Barta's bound for the XY model on a 12-site fragment of the honeycomb lattice

For 12 spins 1/2, H = Σ (SᵢˣSⱼˣ + SᵢʸSⱼʸ) over 12 bonds: 1–2, 2–3, 2–5, 3–6, 4–7, 5–8, 6–7, 6–9, 8–9, 9–10, 10–11, 10–12. Bound the lowest energy E with total Sᶻ = 0, and the step from E to the lowest energy with Sᶻ = 1.

Bounds are rounded outwards (lower ones down, upper ones up) unless marked “about”, and the stars' minima are rounded down. Errors and the step's range come from the printed bounds.

Rotating the sublattice {2,4,6,8,10} by π about z (Marshall) makes every exchange element −1/2, so E ≥ min Hψ/ψ for any ψ > 0 on the 924 configurations with 6 spins down. If a counts antiparallel bonds, ψ = 1 has Hψ/ψ = −0.5a. As a is at most 11 and averages 12×2×6×6/(12×11) = 72/11, −5.5 ≤ E ≤ −3.272.

Take ψ = tᵃ with t = 1.17. Exchanging an antiparallel bond's spins adds −½t^(the change in a) to the diagonal energy. The worst configuration at each a:
a | configurations | down spins of the worst | Hψ/ψ
11 | 8 | {1,3,5,7,9,10} | −½(2 + 2t⁻¹ + 3t⁻² + 4t⁻³) ≥ −4.200
10 | 22 | {1,3,4,5,9,10} | −½(t + 3 + 2t⁻¹ + 2t⁻² + 2t⁻³) ≥ −4.295
9 | 74 | {1,4,5,6,9,10} | −½(2t + 3 + 3t⁻¹ + t⁻²) ≥ −4.318
8 | 168 | {1,3,4,8,9,10} | −½(2t² + t + 3 + 2t⁻¹) ≥ −4.309
7 | 200 | {1,2,3,4,9,10} | −½(t³ + 3t + 3) ≥ −4.056
6 | 204 | {1,6,7,8,9,11} | −½(t³ + 3t² + t + 1) ≥ −3.940
5 | 142 | {2,3,5,6,7,11} | −½(t⁴ + 3t² + t) ≥ −3.576
4 | 80 | {1,4,6,7,8,9} | −½(t⁴ + t³ + 2t²) ≥ −3.107
3 | 24 | {4…9} | −½(t⁴ + 2t³) ≥ −2.539
2 | 2 | {1,2,3,4,6,7} | −½(t⁴ + t³) ≥ −1.738
So E ≥ −4.318. Raising t worsens the row a = 8, and lowering it a = 9. Numerically, those values of a hold 32% and 23% of the true state's weight.

For comparison, a star of d bonds with Sᶻ = m has its lowest level at −Δ/4 − ½√((d+1)²/4 + (Δ² − 1)m²) if |m| ≤ (d − 1)/2, where Δ = 0 is the zz coupling. Its polarized states, at Δd/4, lie higher. H is the sum of the stars of 1, 2 and 3 bonds around {2,4,6,8,10}, with the minima −2/4, −½√(1.5² − 1×0.5²) and −4/4, so E ≥ −0.5 − 0.708 − 3×1 = −4.208.

The eigenvector certifies −3.74661 ≤ E ≤ −3.74660. Barta's and Rayleigh's bounds, each optimized, with parameters counted after symmetry and errors relative to that upper end:
  tᵃ (1 parameter): −4.316 (15%) and −3.623 (3.3%)
  a factor per bond (11 parameters): −4.076 (8.8%) and −3.685 (1.6%)
  + pairs at distance 2 (26 parameters): −3.866 (3.2%) and −3.7374 (0.25%)
  + all pairs (45 parameters, 0.1 s): −3.806 (1.6%) and −3.7433 (0.088%)
Rayleigh's best t is about 1.278, and at its unrounded value Barta's bound is about −4.6.

With 5 spins down, such functions give [−3.746, −3.6714]. So by them alone the step lies between −3.746 + 3.7433 = −0.0027 and −3.6714 + 3.806 = 0.1346, which doesn't even show its sign. That sector's eigenvector certifies [−3.67458, −3.67457], and the two eigenvectors narrow the difference to [0.07202, 0.07204].